A ladder of bounds on the lowest ¹A₁′, ³A₂″ and ³E′ levels of H₆⁴⁺ (triangular prism, R = 2 bohr)

Two electrons move in the continuum around fixed nuclei: a right triangular prism with every edge R has H(1), H(2) and H(3) at its base, and H(4), H(5) and H(6) above them in that order, where R = 2. In atomic units Ĥ = h₁ + h₂ + 1/r₁₂, with h = −∇²/2 − 1/r_H(1) − 1/r_H(2) − 1/r_H(3) − 1/r_H(4) − 1/r_H(5) − 1/r_H(6). Energies omit the nuclear repulsion, 9·1/2 + 6·1/2.8284 ≈ 6.621. The point group is D3h, with H(1) at (1.15, 0, −1.00) and the others placed by symmetry. In each of the sectors ¹A₁′ (totally symmetric), ³A₂″ (transforming like z) and ³E′ (transforming like x), the levels are E₀ ≤ E₁ ≤ …, with each multiplet counted once. Enclose E₀.

Bounds are rounded outwards (lower ones and ρ down, upper ones up). Percentage gaps come from the printed numbers.

The simplest bound unites the centres. With the hydrogen-like g_A = −∇²/2 − 6/r_A, h = (1/6)g_H(1) + (1/6)g_H(2) + (1/6)g_H(3) + (1/6)g_H(4) + (1/6)g_H(5) + (1/6)g_H(6), so dropping the repulsion and filling each g's shells gives at least −36 for singlets (1s²) and −22.5 for triplets (1s 2s). The states of h below −0.91 are counted by the eigenvalues above 1 of its Birman–Schwinger kernel. Expanding that in 1224 Sturmians, with a bound on the rest, shows that eigenvalue number 27 is at most 0.949, so there are only 26: 6×a₁′ + 3×a₂″ + 5×e′ + 3×e″ + a₂′. Gaussian orbitals |i⟩ approximate those, and 2×a₁′ + e′ more allow for correlation. Bounds on their residuals prove h ≥ Σ eᵢ|i⟩⟨i| − 0.91(1 − P), where P projects on all 30. These are the main ones used below, with their radius about the centre of charge and their e:

orbital | √⟨r²⟩ | e
1a₁′ | 1.46 | −3.1969
1a₂″ | 1.80 | −2.6095
1e′ | 1.84 | −2.4723
1e″ | 2.15 | −1.9284
2a₁′ | 2.6 | −1.7233
2e′ | 2.5 | −1.6092
2a₂″ | 3.4 | −1.3460
3e′ | 3.5 | −1.2945

¹A₁′ has 8·9/2 (a₁′⊗a₁′) + 3·4/2 (a₂″⊗a₂″) + 6·7/2 (e′⊗e′) + 3·4/2 (e″⊗e″) + 1·2/2 (a₂′⊗a₂′) = 70 configurations. ³A₂″ has 8·3 (a₁′⊗a₂″) + 6·3 (e′⊗e″) = 42 configurations. ³E′ has 8·6 (a₁′⊗e′) + 3·3 (a₂″⊗e″) + 6·5/2 (e′⊗e′) + 6·1 (e′⊗a₂′) + 3·2/2 (e″⊗e″) = 81 configurations. Without repulsion a configuration has its bare energy, the sum of its e. A state with an electron outside P is only known to lie above −3.1969 − 0.91 = −4.1069, a ceiling on every bound from these orbitals. Bazley's projection restores part of the repulsion: by Cauchy–Schwarz, 1/r₁₂ is at least the operator that is (Q r₁₂ Q)⁻¹ on a set Q of configurations and 0 elsewhere, so that replacement lowers every level.

Alone in Q, a configuration is lifted by 1/⟨r₁₂⟩, which is less than its true ⟨1/r₁₂⟩, while the others stay at their bare energies. The lowest few are:

sector | configuration | bare | ⟨r₁₂⟩ | bare + 1/⟨r₁₂⟩ | ⟨1/r₁₂⟩
¹A₁′ | (1a₁′)² | −3.1969 − 3.1969 = −6.3938 | 1.911 | −5.87 | 0.664
¹A₁′ | (1a₂″)² | −2.6095 − 2.6095 = −5.2190 | 2.333 | −4.79 | 0.569
¹A₁′ | (1e′)² | −2.4723 − 2.4723 = −4.9446 | 2.267 | −4.50 | 0.614
¹A₁′ | 1a₁′ 2a₁′ | −3.1969 − 1.7233 = −4.9202 | 2.675 | −4.55 | 0.534
³A₂″ | 1a₁′ 1a₂″ | −3.1969 − 2.6095 = −5.8064 | 2.523 | −5.41 | 0.446
³A₂″ | 1a₁′ 2a₂″ | −3.1969 − 1.3460 = −4.5429 | 3.503 | −4.26 | 0.337
³A₂″ | 1e′ 1e″ | −2.4723 − 1.9284 = −4.4007 | 2.863 | −4.05 | 0.407
³A₂″ | 1a₂″ 2a₁′ | −2.6095 − 1.7233 = −4.3328 | 3.111 | −4.01 | 0.403
³E′ | 1a₁′ 1e′ | −3.1969 − 2.4723 = −5.6692 | 2.482 | −5.27 | 0.455
³E′ | 1a₁′ 2e′ | −3.1969 − 1.6092 = −4.8061 | 2.718 | −4.44 | 0.424
³E′ | 1a₂″ 1e″ | −2.6095 − 1.9284 = −4.5379 | 2.868 | −4.19 | 0.402
³E′ | 1a₁′ 3e′ | −3.1969 − 1.2945 = −4.4914 | 3.588 | −4.21 | 0.329

With Q made of all configurations of the lowest orbitals (37 s in all), each sector's first two levels are bounded as follows:

orbitals | size of Q in ¹A₁′ | E₀ ≥ | E₁ ≥ | size of Q in ³A₂″ | E₀ ≥ | E₁ ≥ | size of Q in ³E′ | E₀ ≥ | E₁ ≥
1 | 1 | −5.8705 | −5.2190 | 0 | −5.8064 | −4.5429 | 0 | −5.6692 | −4.8061
2 | 2 | −5.8605 | −4.9446 | 1 | −5.4101 | −4.5429 | 0 | −5.6692 | −4.8061
4 | 3 | −5.8447 | −4.9202 | 1 | −5.4101 | −4.5429 | 1 | −5.2664 | −4.8061
6 | 4 | −5.8428 | −4.9202 | 2 | −5.4054 | −4.5429 | 2 | −5.2627 | −4.8061
8 | 9 | −5.8262 | −4.7620 | 4 | −5.3931 | −4.5429 | 4 | −5.2536 | −4.8061
13 | 16 | −5.8221 | −4.7534 | 9 | −5.3888 | −4.3096 | 14 | −5.2453 | −4.4337
19 | 29 | −5.8204 | −4.7520 | 20 | −5.3876 | −4.2508 | 29 | −5.2440 | −4.4297
26 | 49 | −5.8177 | −4.7492 | 33 | −5.3859 | −4.2465 | 57 | −5.2422 | −4.4207
27 | 56 | −5.8140 | −4.7482 | 36 | −5.3845 | −4.2454 | 62 | −5.2408 | −4.4206
30 | 70 | −5.8127 | −4.7460 | 42 | −5.3840 | −4.2445 | 81 | −5.2397 | −4.4162

For a normalized ψ of K symmetrized correlated Gaussians, λ = ⟨Ĥ⟩ is an upper bound and r = (Ĥ − λ)ψ is the residual. If λ < ρ ≤ E₁, then (Ĥ − E₀)(Ĥ − ρ) ≥ 0, which gives Temple's E₀ ≥ λ − ‖r‖²/(ρ − λ). Even with half its kinetic energy, h is certified to stay above −3.7. So with T the electrons' kinetic energy and any s > 0, Ĥ + c ≥ (T + s)/2 for c = 7.4 + s/2. Dividing the product by Ĥ + c discounts the residual's short wavelengths, and gives the weighted bound E₀ ≥ λ − μ(ρ + c)/(ρ − λ) for a certified μ ≥ 2⟨r|(T + s)⁻¹|r⟩. Both norms are rounded up far enough to cover the rounding of λ.

¹A₁′ has ρ = −4.746, s = 1 and c = 7.9:

K | λ | ‖r‖² | μ | Temple's bound | weighted bound | seconds
1 | −5.737 | 0.956 | 0.129 | −6.702 | −6.148 | 0.2
2 | −5.772 | 0.661 | 0.0524 | −6.417 | −5.934 | 0.3
4 | −5.7876 | 0.435 | 0.0162 | −6.206 | −5.8367 | 0.7
8 | −5.7929 | 0.264 | 0.00519 | −6.046 | −5.8086 | 1.8
16 | −5.79465 | 0.147 | 0.000822 | −5.935 | −5.79713 | 5.0
32 | −5.794922 | 0.0534 | 0.000108 | −5.8459 | −5.795247 | 16
64 | −5.7949571 | 0.0253 | 1.38×10⁻⁵ | −5.8191 | −5.7949986 | 57

In the last row ρ − λ = 1.0489571, so the weighted bound subtracts 1.38×10⁻⁵·3.154/1.0489571 ≤ 0.0000415.

³A₂″ has ρ = −4.245, s = 1 and c = 7.9:

K | λ | ‖r‖² | μ | Temple's bound | weighted bound | seconds
1 | −5.298 | 1.05 | 0.150 | −6.296 | −5.819 | 0.2
2 | −5.350 | 0.747 | 0.0505 | −6.027 | −5.518 | 0.3
4 | −5.3683 | 0.514 | 0.0159 | −5.826 | −5.4201 | 0.8
8 | −5.3736 | 0.212 | 0.00460 | −5.562 | −5.3885 | 1.9
16 | −5.37525 | 0.151 | 0.000846 | −5.509 | −5.37799 | 5.4
32 | −5.375543 | 0.0587 | 0.000112 | −5.4275 | −5.375906 | 17
64 | −5.3755798 | 0.0252 | 1.88×10⁻⁵ | −5.3979 | −5.3756406 | 56

In the last row ρ − λ = 1.1305798, so the weighted bound subtracts 1.88×10⁻⁵·3.655/1.1305798 ≤ 0.0000608.

³E′ has ρ = −4.417, s = 1 and c = 7.9:

K | λ | ‖r‖² | μ | Temple's bound | weighted bound | seconds
1 | −5.147 | 0.992 | 0.156 | −6.51 | −5.892 | 0.2
2 | −5.200 | 0.724 | 0.0579 | −6.125 | −5.458 | 0.3
4 | −5.2192 | 0.508 | 0.0223 | −5.853 | −5.3161 | 0.7
8 | −5.2260 | 0.326 | 0.0101 | −5.629 | −5.2695 | 1.9
16 | −5.2292 | 0.211 | 0.00310 | −5.489 | −5.2425 | 4.3
32 | −5.23034 | 0.103 | 0.000468 | −5.357 | −5.23235 | 15
64 | −5.230488 | 0.0506 | 8.95×10⁻⁵ | −5.2927 | −5.230872 | 56

In the last row ρ − λ = 0.813488, so the weighted bound subtracts 8.95×10⁻⁵·3.483/0.813488 ≤ 0.000384.

Here are the lower bounds together. In brackets is each one's gap to the best upper bound, relative to the ionization energy (the ion's ground energy, from a separate trial function, less this level's upper bound: −3.197 + 5.794 = 2.597 for ¹A₁′, −3.197 + 5.375 = 2.178 for ³A₂″, −3.197 + 5.230 = 2.033 for ³E′).

method | ¹A₁′ | ³A₂″ | ³E′
united centres | −36 (1163%) | −22.5 (786%) | −22.5 (849%)
bare | −6.3938 (23%) | −5.8064 (20%) | −5.6692 (22%)
Bazley, one configuration | −5.8705 (2.9%) | −5.4101 (1.6%) | −5.2664 (1.8%)
Bazley, 30 orbitals | −5.8127 (0.68%) | −5.3840 (0.39%) | −5.2397 (0.45%)
Temple | −5.8191 (0.93%) | −5.3979 (1.0%) | −5.2927 (3.1%)
weighted | −5.7949986 (0.0016%) | −5.3756406 (0.0028%) | −5.230872 (0.019%)
E₀ ∈ | [−5.7949986, −5.7949571] | [−5.3756406, −5.3755798] | [−5.230872, −5.230488]

³A₂″ − ¹A₁′ is in [0.4193165, 0.4194188], and the first row whose bound on ³A₂″ proves that order is "Bazley, one configuration". ³E′ − ¹A₁′ is in [0.5640851, 0.5645106], and the first row whose bound on ³E′ proves that order is "bare". Adding at least 6.621 for the centres puts ¹A₁′ above 0.826, at least 1.826 above separated ground-state H + H + H⁺ + H⁺ + H⁺ + H⁺ (−1/2 − 1/2 = −1). Adding at least 6.621 for the centres puts ³A₂″ above 1.245, at least 2.245 above separated ground-state H + H + H⁺ + H⁺ + H⁺ + H⁺. The lowest triplet is ³A₂″, as the same methods give ³E′ ≥ −5.230872, ³E″ ≥ −4.7033, ³A₁′ ≥ −4.5412 and at least −4.5304 in every other sector. The last trial functions have these means, which are not bounds (Σ runs over the electrons, and equivalent centres are averaged):

state | kinetic energy | r₁₂ | 1/r₁₂ | Σ1/r_H(1)
¹A₁′ | 1.163 | 2.21 | 0.544 | 1.250
³A₂″ | 1.596 | 2.67 | 0.416 | 1.231
³E′ | 1.593 | 2.65 | 0.423 | 1.208